Weighted clusters for the spin-1/2 XXZ model in a field on the simplex-decorated square-octagon lattice, J = (1, 1, 1, 1), Δ = 2, h = 0.6

Spins 1/2 sit on the infinite square-octagon lattice with every site replaced by a fully connected group of sites, one for each of its bonds. Its 2D cell has twelve sites (A1 to A4, B1 to B8), and A4(0,−1) is A4 shifted by (0,−1) cells. Each cell's 18 bonds form four symmetry classes:
class 1, J₁ = 1: A1–B1, A1–B3, A2–B2, A2–B4, A3–B6, A3–B8, A4–B5, A4–B7 (making three-site paths)
class 2, J₂ = 1: B1–B3, B2–B4, B5–B7, B6–B8 (making dimers)
class 3, J₃ = 1: B1–B2, B3–B6, B4–B5, B7–B8 (making dimers)
class 4, J₄ = 1: A1–A4(0,−1), A2–A3(1,0) (making dimers)
H = Σ J (SˣᵢSˣⱼ + SʸᵢSʸⱼ + Δ SᶻᵢSᶻⱼ) − h Σ Sᶻᵢ counts each bond once, with Δ = 2, h = 0.6 and ħ = 1. Bound the ground-state energy per site, e.

Bounds are rounded outwards (lower ones down, upper ones up). Unless stated otherwise, gaps and percentages come from the printed numbers.

Let t₁, t₂, t₃, t₄ be the means of ⟨SˣSˣ + SʸSʸ⟩ over each class, z₁, z₂, z₃, z₄ those of ⟨SᶻSᶻ⟩ over each class and m(A), m(B) those of ⟨Sᶻ⟩ over each letter's sites. Then e = (2/3)t₁ + (1/3)t₂ + (1/3)t₃ + (1/6)t₄ + (4/3)z₁ + (2/3)z₂ + (2/3)z₃ + (1/3)z₄ − 0.2 m(A) − 0.4 m(B). Let each bond take the field 0.2 |J| from an A site and 0.2 |J| from a B site. One bond splits by its total Sᶻ, with levels −1, 0, 0.3, 0.7. Term by term, e ≥ −(3/2) × 1 = −1.5000.

Any state bounds e from above. These repeat a unit along the given cell vectors, perhaps with commuting or disjoint gates on top, so that interval arithmetic can evaluate them on the infinite lattice.
optimized unit | repeated by | e ≤
twelve unentangled spins | (1,0) (0,1) | −0.4217
twelve spins with 18 commuting gates exp(−iθSᶻSᶻ), one a bond, in local axes | (1,0) (0,1) | −0.5740
two 12-site clusters | (1,1) (1,−1) | −0.5920
two 12-site clusters joined by four 4-site gates | (1,1) (1,−1) | −0.6127

For Anderson's cluster bound, spread one cell's total couplings, 8 for t₁, 4 for t₂, 4 for t₃, 2 for t₄, 16 for z₁, 8 for z₂, 8 for z₃, 4 for z₄, −2.4 for m(A) and −4.8 for m(B), over the matching terms in a cluster, to make an operator W. Averaged over its symmetry copies, ⟨W⟩ = 12e in the ground state, so e ≥ λ/12 for its lowest eigenvalue λ. The weights can be tuned, and other terms added with weights that cancel over equivalent places, since neither changes that average. These are five of 38 clusters tried with tuned weights, each the best trade-off of bound and simplicity in its size range, except IV, picked as a weaker contrast:
I, B1 with its three neighbours and three further sites: B1, B3, A1, B2, B4, A2, A4(0,−1)
II, B1 with its three neighbours and five further sites: B1, B3, A1, B2, B4, A2, B6, A4(0,−1), A3(1,0)
III, A1 with its three neighbours and eight further sites: A1, A4(0,−1), B1, B3, B5(0,−1), B7(0,−1), B2, B6, B4, B8, A2, A3
IV, a class-2 bond with two of its three neighbours and eight further sites: B1, B3, B2, B6, B4, B8, A2, A3, B5, B7, A2(−1,0), A3(1,0)
V, A1 with its three neighbours and ten further sites: A1, A4(0,−1), B1, B3, B5(0,−1), B7(0,−1), B2, B6, B4, B8, A2, A3, B4(0,−1), B8(0,−1)

The table has certified lower bounds on e, with the number of free weights in brackets. The gap is from a row's best bound to the best trial state's energy, relative to that energy's magnitude, 0.6127.
cluster | sites | bonds by class | equal weights | tuned weights | added pair terms | added three-site terms | gap | seconds
I | 7 | 4+2+1+1 | −0.7908 | −0.6706 (13) | −0.6697 (21) | −0.6681 (67) | 9.0% | 0.5
II | 9 | 4+2+2+2 | −0.7168 | −0.6613 (19) | −0.6588 (43) | −0.6543 (191) | 6.8% | 33
III | 12 | 8+4+2+1 | −0.7681 | −0.6503 (15) | −0.6500 (27) | −0.6452 (106) | 5.3% | 46
IV | 12 | 4+4+4+2 | −0.7479 | −0.6796 (4) | −0.6751 (10) | −0.6750 (38) | 10% | 5
V | 14 | 8+4+4+1 | −0.7202 | −0.6474 (18) | −0.6452 (42) | not run | 5.3% | 27
On III, tuned weights close 76% of the gap from −0.7681, added pair terms 0.19% and added three-site terms 3.1%. The 9 sites of II beat the 12 of IV by 0.0207.

Number the sites of IV from 1 to 12. Each row's terms share its weight evenly.
for | terms | equal weight | mean in a ground state of that W | tuned weight
t₁ | 3–7, 4–8, 5–7, 6–8 | 8 | −0.271 | 8
t₂ | 1–2, 9–10 | 2 | −0.275 | 0.9
t₂ | 3–5, 4–6 | 2 | 0.103 | 3.1
t₃ | 1–3, 2–4, 5–9, 6–10 | 4 | −0.243 | 4
t₄ | 7–12, 8–11 | 2 | −0.126 | 2
z₁ | 3–7, 4–8, 5–7, 6–8 | 16 | −0.168 | 16
z₂ | 1–2, 9–10 | 4 | −0.184 | 0.7
z₂ | 3–5, 4–6 | 4 | 0.094 | 7.3
z₃ | 1–3, 2–4, 5–9, 6–10 | 8 | −0.161 | 8
z₄ | 7–12, 8–11 | 4 | −0.076 | 4
m(A) | 7, 8 | −1.2 | −0.120 | −1.2
m(A) | 11, 12 | −1.2 | 0.456 | −1.2
m(B) | 1, 2, 9, 10 | −2.4 | −0.011 | −2.4
m(B) | 3, 4, 5, 6 | −2.4 | 0.093 | −2.4
Equal weights let z₂ be −0.184 on 1–2 but 0.094 on the equivalent 3–5. Tuning gives these two terms the weights 0.35 and 3.7, and both means become −0.037 in a mixture of the tuned W's lowest states. For total Sᶻ = −2, −1, 0, 1, 2, W's lowest levels are −5.2638, −6.8071, −8.1550, −8.0071, −7.6638, and no other sector goes below the least of them. With these rounded weights, interval Cholesky factorization proves W ≥ −8.1551, so e ≥ −0.6796.

That optimum still tells apart operators that the lattice makes equivalent. Added terms equalize the sets (a), (b) and (c) in turn, each the best of up to four tried, using three of the six further free weights.
set | added terms | mean just before its turn | weight
(a) | SˣSˣ + SʸSʸ on 1–9, 2–10 | −0.058 | −2.6
(a) | SˣSˣ + SʸSʸ on 3–4, 5–6 | −0.032 | 2.6
(b) | SˣSˣ + SʸSʸ on 1–4, 2–3, 5–10, 6–9 | 0.038 | 3.7
(b) | SˣSˣ + SʸSʸ on 1–5, 2–6, 3–9, 4–10 | 0.026 | −3.7
(c) | Sᶻ₁Sᶻ₉, Sᶻ₂Sᶻ₁₀ | −0.033 | −0.5
(c) | Sᶻ₃Sᶻ₄, Sᶻ₅Sᶻ₆ | −0.024 | 0.5
The 14 earlier weights are now 8, 1.6, 2.4, 4, 2, 16, −0.4, 8.4, 8, 4, −1.2, −1.2, −2.4, −2.4. With this rounding, W ≥ −8.1061, so e ≥ −0.6756, a gain of 0.004. With unrounded weights, the three steps bring 24%, 71% and 5% of the gain. The table's −0.6751 comes from a separate certificate, with all ten free weights tuned to seven decimals.

The best lower bound is the table's entry for III with added three-site terms, whose certificate isn't printed. So −0.6452 ≤ e ≤ −0.6127, which is 0.1910 to 0.2235 below the unentangled state's −0.4217. Diagonalizing 12 sites with periods (1,0) (0,1) gives an uncertified −0.6446.
uncertified mean | optimum of cluster III | best trial state | difference × coefficient in e
t₁ | −0.1065 | −0.0913 | 0.0101
t₂ | −0.1023 | −0.0885 | 0.0046
t₃ | −0.3668 | −0.3691 | −0.0008
t₄ | −0.3646 | −0.2771 | 0.0146
z₁ | −0.0722 | −0.0778 | −0.0075
z₂ | −0.0700 | −0.0463 | 0.0158
z₃ | −0.2131 | −0.2189 | −0.0039
z₄ | −0.2123 | −0.2179 | −0.0019
m(A) | 0.0025 | 0.0000 | 0.0005
m(B) | 0.0017 | 0.0000 | 0.0007
The last column adds up to 0.0322, which differs from cluster III's gap of 0.0325 owing to rounding.

Retuning cluster III, without added terms, at other values of h gives these bounds, beside some of its uncertified means:
h | e ≥ | m(A) | m(B)
0 | −0.6453 | 0.00 | 0.00
0.2 | −0.6455 | 0.004 | 0.004
0.4 | −0.6470 | 0.01 | 0.01
0.8 | −0.6556 | 0.03 | 0.03
1 | −0.6640 | 0.05 | 0.05
1.4 | −0.6930 | 0.10 | 0.10
Used as a trial state at another h, the original ground state has energy e + (−(1/3)m(A) − (2/3)m(B))(h − 0.6), which can't be below that row's bound. Since e ≤ −0.6127, h = 1.4 gives (1/3)m(A) + (2/3)m(B) ≤ (−0.6930 + 0.6127)/(−0.8) ≤ 0.101 and h = 0 gives (1/3)m(A) + (2/3)m(B) ≥ (−0.6453 + 0.6127)/0.6 ≥ −0.055.